Two strictly correlated electrons in a nanocrystal of 13 cubes

In continuous space, the density ρ is constant on unit cubes, listed with their lowest corners: A (1,1,0) 0.1, B (2,1,0) 0.1, C (1,2,0) 0.3, D (1,0,1) 0.1, E (1,1,1) 0.1, F (2,1,1) 0.1, G (3,1,1) 0.1, H (2,2,1) 0.3, J (1,0,2) 0.1, K (0,1,2) 0.3, L (1,1,2) 0.2, M (2,1,2) 0.1, P (3,1,2) 0.1. Pairs at distance d repel with w = 1/d. V is the least mean repulsion of any plan, a joint distribution of the 2 positions with density ρ.

Bounds on V are rounded outwards (lower ones down, upper ones up). Gaps come from the printed numbers.

With ∫rρ = (3.7, 3.4, 3.3) and ∫r²ρ = 22.00, the mean d² of a pair is at most 2(22.00 − 36.14/2) = 7.86, which would need a fixed centre of mass. As w is falling and convex in d², V ≥ 0.356.

A plan on cell centres becomes a continuous one, with the same distances, when all particles slide together across their cells. This one gives V ≤ 0.423:
probability | cells | d² | repulsion, rounded
0.1 | AP | 8 | 0.3536
0.1 | BL | 5 | 0.4472
0.1 | CJ | 8 | 0.3536
0.1 | CL | 5 | 0.4472
0.1 | CM | 6 | 0.4082
0.1 | DH | 5 | 0.4472
0.1 | EG | 4 | 0.5000
0.1 | FK | 5 | 0.4472
0.2 | HK | 6 | 0.4082

For a lower bound, take any plan and round each coordinate up or down at random, independently and without bias, to a mesh of spacing h. That adds a variance of h²/6 on average, so if w″ ≤ κ the repulsion rises by at most κh²/6 for each pair and axis, or κh²/2 in all. Lowering 1/d to (3c² − d²)/(2c³) for d < c makes κ = 2/c³. Whatever the plan, each cell's weight goes equally to its corners, giving node occupations m. So for any potential u on the nodes, the rounded plan costs at least the mesh bound, Σmu + min(repulsion − Σu), minimized over all their configurations. For h = 1 and c = 2.8, with an optimal u rounded:
y = 1, z = 0, x = 1, 2, 3: m = 0.0125, 0.025, 0.0125; u = 0.067, 0.082, 0.048
y = 2, z = 0, x = 1, 2, 3: m = 0.05, 0.0625, 0.0125; u = 0.082, 0.097, 0.058
y = 3, z = 0, x = 1, 2: m = 0.0375, 0.0375; u = 0.038, 0.058
y = 0, z = 1, x = 1, 2: m = 0.0125, 0.0125; u = 0.051, 0.066
y = 1, z = 1, x = 1, 2, 3, 4: m = 0.0375, 0.0625, 0.0375, 0.0125; u = 0.138, 0.172, 0.114, 0.016
y = 2, z = 1, x = 1, 2, 3, 4: m = 0.0625, 0.125, 0.075, 0.0125; u = 0.155, 0.194, 0.128, 0.031
y = 3, z = 1, x = 1, 2, 3: m = 0.0375, 0.075, 0.0375; u = 0.09, 0.126, 0.063
y = 0, z = 2, x = 1, 2: m = 0.025, 0.025; u = 0.063, 0.078
y = 1, z = 2, x = 0, 1, 2, 3, 4: m = 0.0375, 0.1, 0.0875, 0.05, 0.025; u = 0.055, 0.158, 0.184, 0.132, 0.031
y = 2, z = 2, x = 0, 1, 2, 3, 4: m = 0.0375, 0.075, 0.1, 0.0875, 0.025; u = 0.072, 0.173, 0.207, 0.149, 0.046
y = 3, z = 2, x = 2, 3: m = 0.0375, 0.0375; u = 0.138, 0.083
y = 0, z = 3, x = 1, 2: m = 0.0125, 0.0125; u = 0.027, 0.039
y = 1, z = 3, x = 0, 1, 2, 3, 4: m = 0.0375, 0.075, 0.05, 0.025, 0.0125; u = 0.027, 0.093, 0.107, 0.066, 0
y = 2, z = 3, x = 0, 1, 2, 3, 4: m = 0.0375, 0.0625, 0.0375, 0.025, 0.0125; u = 0.037, 0.107, 0.122, 0.083, 0.01
Rounded down, Σmu is 0.2333 and the minimum is 0.1111, with particles at (2, 1, 1) and (2, 2, 2).

Finer meshes, with upper bounds from sliding plans across cells of side h (the best of which stands for V in gap/V), give
h | nodes | c | mesh bound | κh²/2, rounded up | V ≥ | V ≤ | gap/V | time
1 | 47 | 2.8 | 0.344 | 0.046 | 0.298 | 0.423 | 33% | 0.01 s
1/2 | 217 | 2.6 | 0.368 | 0.015 | 0.353 | 0.392 | 10% | 0.07 s
1/3 | 589 | 2.5 | 0.3744 | 0.0072 | 0.3672 | 0.3862 | 4.9% | 0.4 s
1/4 | 1241 | 2.5 | 0.3760 | 0.0040 | 0.3720 | 0.3840 | 3.1% | 2 s

Averages over the finest plan (uncertified):
one electron in | its partner's position | distance
A, around (1.5, 1.5, 0.5) | (2.3, 1.8, 2.6) | 2.5
B, around (2.5, 1.5, 0.5) | (1.1, 1.7, 2.6) | 2.6
C, around (1.5, 2.5, 0.5) | (2.2, 1.2, 2.4) | 2.6
D, around (1.5, 0.5, 1.5) | (2.3, 2.7, 1.6) | 2.5
E, around (1.5, 1.5, 1.5) | (3.2, 1.9, 1.9) | 2.5
F, around (2.5, 1.5, 1.5) | (0.5, 1.9, 2.0) | 2.6
G, around (3.5, 1.5, 1.5) | (1.0, 1.7, 2.0) | 2.7
H, around (2.5, 2.5, 1.5) | (1.0, 0.9, 2.0) | 2.6
J, around (1.5, 0.5, 2.5) | (2.0, 2.6, 1.0) | 2.7
K, around (0.5, 1.5, 2.5) | (2.7, 1.8, 1.3) | 2.7
L, around (1.5, 1.5, 2.5) | (2.2, 2.0, 0.4) | 2.6
M, around (2.5, 1.5, 2.5) | (1.3, 2.2, 0.4) | 2.6
P, around (3.5, 1.5, 2.5) | (1.4, 1.8, 1.0) | 2.7